Quantum free energy of a quartic well with a shoulder at T = 1/2

With ħ and Boltzmann's constant 1, H = p²/2 + V on the whole line, and V = x⁴ − (1/2)x² + (1/2)x. Bound F = −T ln Z, where Z = tr e^(−H/T).

Bounds are rounded outwards (lower ones down, upper ones up), and the gaps between them come from the printed numbers, unless stated otherwise.

Take a Gaussian state centred at −1/5 with variances 3/10 in x and 10/11 in p. By Wick, ⟨x⁴⟩ = 859/2500 and ⟨x²⟩ = 17/50, so ⟨H⟩ = 5/11 + 859/2500 − 17/100 − 1/10 = 3631/6875. The variances' product is (n + ½)² = 3/11, and that Bose occupation n gives the entropy S = (n + 1)ln(n + 1) − n ln n ≈ 0.1071. Any state has ⟨H⟩ − TS ≥ F (Gibbs–Bogoliubov), so F ≤ 0.4746.

Oscillator states |n⟩ of frequency 9/5 about −1/5 have ⟨H⟩ ≈ 0.46296n² + 1.2185n + 0.49086, whose lowest values are 0.491, 2.172, 4.780, 8.313, 12.772. By Peierls's inequality their Boltzmann factors sum to at most Z, so all those with n ≤ 39 together give F ≤ 0.4738.

From below, V = (7/10)x² + (1/2)x − 9/25 + P with P = (x² − 3/5)² ≥ 0. Dropping P lowers every level, and leaves a harmonic well with floor −629/1400 at −5/14 and ω² = 7/5. The floor plus T ln(2 sinh(ω/2T)), about −0.44929 + 0.54235, gives F ≥ 0.0930.

Golden–Thompson, tr e^(A+B) ≤ tr e^A e^B, puts F above its classical value: Z ≤ √(T/2π) ∫e^(−V/T). The first factor is 0.282095, and interval arithmetic puts the integral at most 2.3554, so F ≥ 0.2044. Keeping ω²(x + 1/4)²/2 with the kinetic energy, for ω = 3/2, Mehler's kernel gives Z ≤ √(ω/(2π sinh(ω/T))) ∫exp((κ(x + 1/4)² − V)/T) with κ = ω²/2 − Tω tanh(ω/2T) ≈ 0.4461. The first factor is 0.15437, and with κ unrounded the integral is at most 3.1711, so F ≥ 0.3571.

Jensen's inequality for paths about their centroid (Feynman–Hibbs) smears V with variance 1/(12T) = 1/6 into x⁴ + (1/2)x² + (1/2)x. The same formula then bounds Z from below, with an integral of at least 1.354, so F ≤ 0.4813. Binding paths to their centroid with frequency ω = 7/4 (Feynman–Kleinert) cuts the variance to v = (T/ω²)(u coth u − 1) ≈ 0.140242, where u = ω/2T, and adds T ln(sinh u/u) − ω²v/2 ≈ 0.018542. The potential is then about x⁴ + 0.3415x² + 0.5x + 0.007424. Unrounded, it gives an integral of at least 1.42778, so F ≤ 0.4547.

Another split, picked for its gap in a larger basis, is V = (7/2)x² + (1/2)x − 4 + P with P = (x² − 2)². Now keep P, and let Π project on the harmonic well's lowest states. The levels of ΠHΠ bound F from above. Replacing P by the smaller PΠ(ΠPΠ)⁻¹ΠP (Bazley–Fox) bounds it from below, and changes only finitely many harmonic levels, so the rest sum exactly. Gaps are relative to the estimated mean energy above V's minimum, Δ ≈ 0.887.
states | F ≥ | F ≤ | gap/Δ | time
2 | 0.349 | 0.603 | 29% | <0.01 s
4 | 0.4389 | 0.4417 | 0.32% | <0.01 s
6 | 0.4392 | 0.4408 | 0.18% | <0.01 s
8 | 0.439481 | 0.439555 | 0.0083% | <0.01 s
12 | 0.4394963 | 0.4394988 | 0.00028% | <0.01 s
16 | 0.4394967 | 0.4394968 | 1.1×10⁻⁵% | <0.01 s
With 8 states the first levels lie in [0.4613, 0.4615], [2.0218, 2.0223], [4.184, 4.187], [6.699, 6.705], [9.46, 9.65]. With the first split, 12 states would leave an unrounded gap of 0.052% of Δ.

These are the bounds on F over a range of temperatures, with each simple method's parameters chosen anew.
T | harmonic: F ≥ | classical: F ≥ | Mehler: F ≥ | 16 states | Gaussian: F ≤ | Peierls: F ≤ | Hibbs: F ≤ | Kleinert: F ≤
2 | −1.250 | −0.684 | −0.610 | [−0.567, −0.566] | −0.441 | −0.481 | −0.563 | −0.564
1 | −0.196 | 0.084 | 0.188 | [0.249, 0.250] | 0.313 | 0.302 | 0.262 | 0.256
1/2 | 0.093 | 0.204 | 0.357 | [0.439, 0.440] | 0.475 | 0.474 | 0.482 | 0.455
1/4 | 0.140 | 0.116 | 0.339 | [0.460, 0.461] | 0.491 | 0.490 | 0.633 | 0.485
1/8 | 0.142 | −0.021 | 0.289 | [0.461, 0.462] | 0.491 | 0.490 | 1.366 | 0.489